Second-order bounds on the double occupancy of C5 in 4-pyrone

4-Pyrone, C₅H₄O₂, is the planar ring O–CH–CH–C(O)–CH–CH, numbered 1 to 6 in that order, with O7 on C4. The ring atoms lie on a circle in the yz plane, with z pointing from its centre to O1 and numbers increasing from +z towards +y, and outside bonds are radial. Its bonds, and their symmetric copies, are O1–C2 = 1.34, C2–C3 = 1.36, C3–C4 = 1.47, C4–O7 = 1.23 and C–H = 1.09 Å. Ĥ is the Coulomb Hamiltonian of 8 π electrons (42 more are frozen) in 7 orbitals: π₁² π₂² π₃² π₄² of Hartree–Fock (RHF) in cc-pVDZ, and the 3 virtual π combinations closest to the STO-3G space. Its rounded integrals define a finite-basis problem, not the continuum one. Energies are in Eh, with totals counted from E(RHF) = −341.382 Eh. The Fock levels are π₁ −0.670 (66% on O1), π₂ −0.529 (44% on O7), π₃ −0.401 (26% each on C2 and C6), π₄ −0.352 (27% on O7), π₅ 0.179 (28% on C4), π₆ 0.224 (26% each on C3 and C5) and π₇ 0.413 (34% on C4). Percentages are uncertified weights of orbitals on atoms and, below, of vectors in excitations i → a of the RHF determinant (only the largest are listed).

ψ is the lowest of 260 ¹A₁ states (in C₂v), and A is the double occupancy of C5, n↑n↓ in its atomic π orbital, averaged over its C₂v images. Operators are projected on these states. Atomic orbitals are the valence STO-3G functions, projected on the active orbitals and Löwdin-orthogonalized. Enclose ⟨A⟩ in ψ with a width quadratic in the error of the trial states φ: configuration interaction truncated by excitation rank. A sharp floor under the second level may be used. Bounds are rounded outwards. Widths are taken from the printed bounds; other table entries, intermediate steps and diagnostics use unrounded values.

As exceptions, shares of the width and ratios quoted in the text come from the printed numbers. The bound s on the sine of φ's angle to ψ is rounded up.

On the ¹A₁ states, verified factorizations give A₋ = 0 ≤ A ≤ A₊ = 1. The second ¹A₁ level (67% π₄ → π₅), rounded down, is β = 0.242. A verified Cholesky factorization of Ĥ − β plus a rank-one term proves that only ψ lies below it (this step needs the whole matrix, and is not timed below). Let E and a be the means in φ, r = (Ĥ − E)φ, σ = ‖r‖ and f = (A − a)φ. By Temple and Eckart, the sine of φ's angle to ψ is at most s = σ/√(σ² + (β − E)²).

For x ⊥ φ, subtracting [Ĥ, |x⟩⟨φ| − |φ⟩⟨x|] from A leaves ⟨A⟩ unchanged since ψ is an eigenstate (the hypervirial theorem). In φ, the mean becomes a′ = a − 2⟨r, x⟩ and the spread ρ = ‖f − Kx‖, where K is Ĥ − E projected off φ. Splitting ψ along and across φ then puts ⟨A⟩ between a′ ∓ 2sρ + s²(A∓ − a′ ∓ 2σ‖x‖), and solving Kx ≈ f removes the term linear in s.

CISDTQ has E = −0.0735 and σ = 0.01267, so s = 0.01267/√(0.01267² + 0.3155²) ≈ 0.0402. It has a = 0.21090, ‖f‖ = 0.2827 and ⟨r, f⟩ = 8.94×10⁻⁵. On f, K has mean 0.62650 and root mean square 0.65541, so the best multiple is x = (0.62650/0.65541²) f = 1.46 f, with ρ = 0.2827×√(1 − (0.62650/0.65541)²) ≈ 0.0830. With x minimizing ρ among m vectors f, Kf, …:
m | ms | ρ | ‖x‖ | a′ | 2sρ | lower | upper
0 | – | 0.283 | 0 | 0.21090 | 0.0227 | 0.187 | 0.235
1 | 0.4 | 0.0830 | 0.412 | 0.21064 | 0.00666 | 0.203 | 0.219
2 | 1 | 0.0300 | 0.485 | 0.21066 | 0.00241 | 0.2078 | 0.2144
4 | 2 | 0.00821 | 0.503 | 0.21065 | 0.000659 | 0.2096 | 0.2126
8 | 4 | 0.000899 | 0.506 | 0.21065 | 7.21×10⁻⁵ | 0.2102 | 0.2121
16 | 5 | 6.99×10⁻⁶ | 0.506 | 0.21065 | 5.61×10⁻⁷ | 0.2102 | 0.2120

At m = 8 the bounds are 0.21065 − 7.21×10⁻⁵ − 0.00161×(0.211 + 0.013) and 0.21065 + 7.21×10⁻⁵ + 0.00161×(0.789 + 0.013). The two terms in ρ are then 7.6% of the width, against 95% at m = 0. The last x is 41% π₃ → π₆, 19% π₄ → π₇ and 5.4% π₄ → π₅, and its largest contributions to a′ − a are −0.00013 (π₂² π₃² π₄² → π₅² π₆² π₇²), −9.6×10⁻⁵ (π₂² π₃² π₄ → π₅ π₆² π₇²) and 3.1×10⁻⁵ (π₂² π₃² π₄ → π₅² π₆² π₇).

Diagonalization gives 0.2106, from which these errors are counted. Each row uses the first m within 15% of its best width (before clipping to A's range), and the last column divides its width by 0.0816, the distance from RHF's 0.2922 to the uncertified true 0.2106 (A₋ or A₊ marks a bound no better than that):
φ | dimension | σ | s | error of a | of the last a′ | width at m = 0 | m used | lower | upper | relative width
RHF | 1 | 0.248 | 0.716 | 0.082 | −0.013 | 1.0 | 4 | A₋ | 0.81 | 9.9
CISD | 51 | 0.0801 | 0.250 | 0.0091 | 0.00015 | 0.36 | 8 | 0.192 | 0.266 | 0.91
CISDT | 134 | 0.0755 | 0.236 | 0.0083 | 0.00011 | 0.33 | 8 | 0.194 | 0.260 | 0.81
CISDTQ | 222 | 0.0127 | 0.0402 | 0.00025 | 4.6×10⁻⁷ | 0.048 | 8 | 0.2102 | 0.2121 | 0.023
CISDTQ5 | 253 | 0.0108 | 0.0341 | 0.00017 | 2.9×10⁻⁷ | 0.040 | 8 | 0.2103 | 0.2117 | 0.017

From CISD to CISDTQ5, s falls 7.3-fold, the plain width 9.0-fold and the corrected one 53-fold. The RHF value, 0.29221, is first excluded by CISD, and CISDTQ5 proves that correlation in this space lowers ⟨A⟩ by 0.0805 to 0.0820.